A ladder of bounds on the lowest ¹Ag, ³B₃u and ¹B₃u levels of Li₂⁴⁺ beside two charges −1/2 (square, R = 0.8 bohr)

Two electrons move in the continuum around fixed point charges: Li(1), X(1), Li(2) and X(2) go round a square of side R, where R = 0.8. In atomic units Ĥ = h₁ + h₂ + 1/r₁₂, with h = −∇²/2 − 3/r_Li(1) + (1/2)/r_X(1) − 3/r_Li(2) + (1/2)/r_X(2). Energies omit the Coulomb energy among the centres, −4·(3/2)/0.8 + (1/4)/1.1314 + 9/1.1314 ≈ 0.676. The point group is D2h, with Li(1) at (0.57, 0, 0), X(1) at (0, 0.57, 0), Li(2) at (−0.57, 0, 0) and X(2) at (0, −0.57, 0). In each of the sectors ¹Ag (totally symmetric), ³B₃u (transforming like x) and ¹B₃u, the levels are E₀ ≤ E₁ ≤ …, with each multiplet counted once. Enclose E₀.

Bounds are rounded outwards (lower ones and ρ down, upper ones up). Percentage gaps come from the printed numbers.

The simplest bound drops the negative charges, which only repel the electrons, and unites the other centres. With the hydrogen-like g_A = −∇²/2 − 6/r_A, h ≥ (1/2)g_Li(1) + (1/2)g_Li(2), so dropping the electrons' own repulsion and filling each g's shells gives at least −36 for singlets (1s²) and −22.5 for triplets (1s 2s). The states of h below −0.6 are counted by the eigenvalues above 1 of its Birman–Schwinger kernel. Expanding that in 2024 Sturmians, with a bound on the rest, shows that eigenvalue number 31 is at most 0.973, so there are only 30: 8×ag + 5×b₃u + 5×b₁u + 5×b₂u + 2×b₂g + 2×b₁g + 2×b₃g + au. Gaussian orbitals |i⟩ approximate those, and 2×ag + b₃u + b₂g + b₁g + b₁u + b₂u more allow for correlation. Bounds on their residuals prove h ≥ Σ eᵢ|i⟩⟨i| − 0.6(1 − P), where P projects on all 37. These are the main ones used below, with their radius about the centre of |charge|, their mean inverse distance from each kind of centre (which shows where they sit) and their e:

orbital | √⟨r²⟩ | ⟨1/r_Li(1)⟩ | ⟨1/r_X(1)⟩ | e
1ag | 0.731 | 1.96 | 1.31 | −6.404
1b₃u | 0.849 | 2.03 | 1.13 | −5.184
2ag | 1.9 | 0.70 | 0.63 | −2.091
2b₃u | 2.3 | 0.65 | 0.53 | −1.705
3ag | 1.8 | 0.75 | 0.70 | −1.630
3b₃u | 4.4 | 0.34 | 0.30 | −0.890

¹Ag has 10·11/2 (ag⊗ag) + 6·7/2 (b₃u⊗b₃u) + 6·7/2 (b₁u⊗b₁u) + 6·7/2 (b₂u⊗b₂u) + 3·4/2 (b₂g⊗b₂g) + 3·4/2 (b₁g⊗b₁g) + 2·3/2 (b₃g⊗b₃g) + 1·2/2 (au⊗au) = 134 configurations. ³B₃u has 10·6 (ag⊗b₃u) + 6·3 (b₁u⊗b₂g) + 6·3 (b₂u⊗b₁g) + 2·1 (b₃g⊗au) = 98 configurations. ¹B₃u has 10·6 (ag⊗b₃u) + 6·3 (b₁u⊗b₂g) + 6·3 (b₂u⊗b₁g) + 2·1 (b₃g⊗au) = 98 configurations. Without repulsion a configuration has its bare energy, the sum of its e. A state with an electron outside P is only known to lie above −6.404 − 0.6 = −7.004, a ceiling on every bound from these orbitals. Bazley's projection restores part of the repulsion: by Cauchy–Schwarz, 1/r₁₂ is at least the operator that is (Q r₁₂ Q)⁻¹ on a set Q of configurations and 0 elsewhere, so that replacement lowers every level.

Alone in Q, a configuration is lifted by 1/⟨r₁₂⟩, which is less than its true ⟨1/r₁₂⟩, while the others stay at their bare energies. The lowest few are:

sector | configuration | bare | ⟨r₁₂⟩ | bare + 1/⟨r₁₂⟩ | ⟨1/r₁₂⟩
¹Ag | (1ag)² | −6.404 − 6.404 = −12.808 | 0.9352 | −11.74 | 1.45
¹Ag | (1b₃u)² | −5.184 − 5.184 = −10.368 | 1.067 | −9.43 | 1.40
¹Ag | 1ag 2ag | −6.404 − 2.091 = −8.495 | 1.921 | −7.97 | 0.699
¹Ag | 1ag 3ag | −6.404 − 1.630 = −8.034 | 1.793 | −7.48 | 0.757
³B₃u | 1ag 1b₃u | −6.404 − 5.184 = −11.588 | 1.311 | −10.83 | 0.851
³B₃u | 1ag 2b₃u | −6.404 − 1.705 = −8.109 | 2.230 | −7.66 | 0.536
³B₃u | 1ag 3b₃u | −6.404 − 0.890 = −7.294 | 4.163 | −7.05 | 0.302
³B₃u | 1b₃u 2ag | −5.184 − 2.091 = −7.275 | 1.991 | −6.77 | 0.607
¹B₃u | 1ag 1b₃u | −6.404 − 5.184 = −11.588 | 0.7059 | −10.17 | 1.94
¹B₃u | 1ag 2b₃u | −6.404 − 1.705 = −8.109 | 2.220 | −7.66 | 0.604
¹B₃u | 1ag 3b₃u | −6.404 − 0.890 = −7.294 | 4.160 | −7.05 | 0.324
¹B₃u | 1b₃u 2ag | −5.184 − 2.091 = −7.275 | 1.955 | −6.76 | 0.667

With Q made of all configurations of the lowest orbitals (57 s in all), each sector's first two levels are bounded as follows:

orbitals | size of Q in ¹Ag | E₀ ≥ | E₁ ≥ | size of Q in ³B₃u | E₀ ≥ | E₁ ≥ | size of Q in ¹B₃u | E₀ ≥ | E₁ ≥
1 | 1 | −11.739 | −10.368 | 0 | −11.588 | −8.109 | 0 | −11.588 | −8.109
2 | 2 | −11.679 | −9.289 | 1 | −10.826 | −8.109 | 1 | −10.172 | −8.109
3 | 3 | −11.676 | −9.288 | 1 | −10.826 | −8.109 | 1 | −10.172 | −8.109
4 | 4 | −11.674 | −9.287 | 1 | −10.826 | −8.109 | 1 | −10.172 | −8.109
6 | 8 | −11.650 | −9.263 | 4 | −10.813 | −7.653 | 4 | −10.137 | −7.638
9 | 13 | −11.649 | −9.251 | 8 | −10.806 | −7.649 | 8 | −10.126 | −7.634
13 | 22 | −11.647 | −9.251 | 12 | −10.806 | −7.649 | 12 | −10.126 | −7.634
30 | 91 | −11.638 | −9.238 | 62 | −10.800 | −7.639 | 62 | −10.111 | −7.622
33 | 109 | −11.622 | −9.146 | 81 | −10.768 | −7.620 | 81 | −10.038 | −7.599
37 | 134 | −11.573 | −9.112 | 98 | −10.763 | −7.619 | 98 | −9.963 | −7.593

For a normalized ψ of K symmetrized correlated Gaussians, λ = ⟨Ĥ⟩ is an upper bound and r = (Ĥ − λ)ψ is the residual. If λ < ρ ≤ E₁, then (Ĥ − E₀)(Ĥ − ρ) ≥ 0, which gives Temple's E₀ ≥ λ − ‖r‖²/(ρ − λ). Even with half its kinetic energy, h is certified to stay above −11.4. So with T the electrons' kinetic energy and any s > 0, Ĥ + c ≥ (T + s)/2 for c = 22.8 + s/2. Dividing the product by Ĥ + c discounts the residual's short wavelengths, and gives the weighted bound E₀ ≥ λ − μ(ρ + c)/(ρ − λ) for a certified μ ≥ 2⟨r|(T + s)⁻¹|r⟩. Both norms are rounded up far enough to cover the rounding of λ.

¹Ag has ρ = −9.112, s = 5 and c = 25.3:

K | λ | ‖r‖² | μ | Temple's bound | weighted bound | seconds
2 | −11.174 | 40.4 | 0.577 | −30.8 | −15.704 | 0.1
4 | −11.406 | 29.0 | 0.214 | −24.1 | −12.917 | 0.3
8 | −11.482 | 20.4 | 0.0636 | −20.09 | −11.917 | 0.7
16 | −11.5048 | 8.99 | 0.0125 | −15.27 | −11.5894 | 1.6
32 | −11.5095 | 4.46 | 0.00154 | −13.37 | −11.5199 | 4.2
64 | −11.51006 | 1.68 | 0.000159 | −12.211 | −11.51114 | 15
128 | −11.510115 | 0.645 | 1.51×10⁻⁵ | −11.780 | −11.510217 | 53

In the last row ρ − λ = 2.398115, so the weighted bound subtracts 1.51×10⁻⁵·16.188/2.398115 ≤ 0.000102.

³B₃u has ρ = −7.619, s = 5 and c = 25.3:

K | λ | ‖r‖² | μ | Temple's bound | weighted bound | seconds
2 | −10.525 | 46.2 | 0.450 | −26.5 | −13.263 | 0.2
4 | −10.678 | 29.3 | 0.131 | −20.26 | −11.436 | 0.4
8 | −10.729 | 14.3 | 0.0328 | −15.33 | −10.916 | 0.7
16 | −10.7421 | 8.12 | 0.00596 | −13.35 | −10.7759 | 1.6
32 | −10.74438 | 3.21 | 0.000691 | −11.78 | −10.74829 | 4.3
64 | −10.744623 | 1.40 | 6.66×10⁻⁵ | −11.193 | −10.745000 | 15
128 | −10.7446453 | 0.469 | 6.21×10⁻⁶ | −10.895 | −10.7446805 | 53

In the last row ρ − λ = 3.1256453, so the weighted bound subtracts 6.21×10⁻⁶·17.681/3.1256453 ≤ 0.0000352.

¹B₃u has ρ = −7.593, s = 5 and c = 25.3:

K | λ | ‖r‖² | μ | Temple's bound | weighted bound | seconds
2 | −9.556 | 39.7 | 0.435 | −29.8 | −13.480 | 0.2
4 | −9.711 | 27.0 | 0.167 | −22.5 | −11.108 | 0.4
8 | −9.768 | 19.4 | 0.0568 | −18.69 | −10.231 | 0.8
16 | −9.7919 | 8.49 | 0.0112 | −13.66 | −9.8821 | 1.8
32 | −9.7963 | 4.19 | 0.00152 | −11.70 | −9.8086 | 4.9
64 | −9.79684 | 1.50 | 0.000159 | −10.478 | −9.79812 | 15
128 | −9.796905 | 0.543 | 1.49×10⁻⁵ | −10.044 | −9.797025 | 54

In the last row ρ − λ = 2.203905, so the weighted bound subtracts 1.49×10⁻⁵·17.707/2.203905 ≤ 0.000120.

Here are the lower bounds together. In brackets is each one's gap to the best upper bound, relative to the ionization energy (the ion's ground energy, from a separate trial function, less this level's upper bound: −6.401 + 11.510 = 5.109 for ¹Ag, −6.401 + 10.744 = 4.343 for ³B₃u, −6.401 + 9.796 = 3.395 for ¹B₃u).

method | ¹Ag | ³B₃u | ¹B₃u
united positive centres | −36 (479%) | −22.5 (271%) | −36 (772%)
bare | −12.808 (25%) | −11.588 (19%) | −11.588 (53%)
Bazley, one configuration | −11.739 (4.5%) | −10.826 (1.9%) | −10.172 (11%)
Bazley, 37 orbitals | −11.573 (1.2%) | −10.763 (0.42%) | −9.963 (4.9%)
Temple | −11.780 (5.3%) | −10.895 (3.5%) | −10.044 (7.3%)
weighted | −11.510217 (0.0020%) | −10.7446805 (0.00081%) | −9.797025 (0.0035%)
E₀ ∈ | [−11.510217, −11.510115] | [−10.7446805, −10.7446453] | [−9.797025, −9.796905]

³B₃u − ¹Ag is in [0.7654345, 0.7655717], and the first row whose bound on ³B₃u proves that order is "Bazley, one configuration". ¹B₃u − ¹Ag is in [1.713090, 1.713312], and the first row whose bound on ¹B₃u proves that order is "Bazley, one configuration". The lowest triplet is ³B₃u, as the same methods give ³B₁u ≥ −8.168, ³B₂u ≥ −8.039, ³Ag ≥ −7.938 and at least −7.376 in every other sector. The last trial functions have these means, which are not bounds (Σ runs over the electrons, and equivalent centres are averaged):

state | kinetic energy | r₁₂ | 1/r₁₂ | Σ1/r_Li(1) | Σ1/r_X(1)
¹Ag | 7.731 | 1.10 | 1.155 | 3.825 | 2.553
³B₃u | 9.642 | 1.35 | 0.822 | 3.934 | 2.393
¹B₃u | 8.236 | 0.829 | 1.635 | 3.674 | 2.378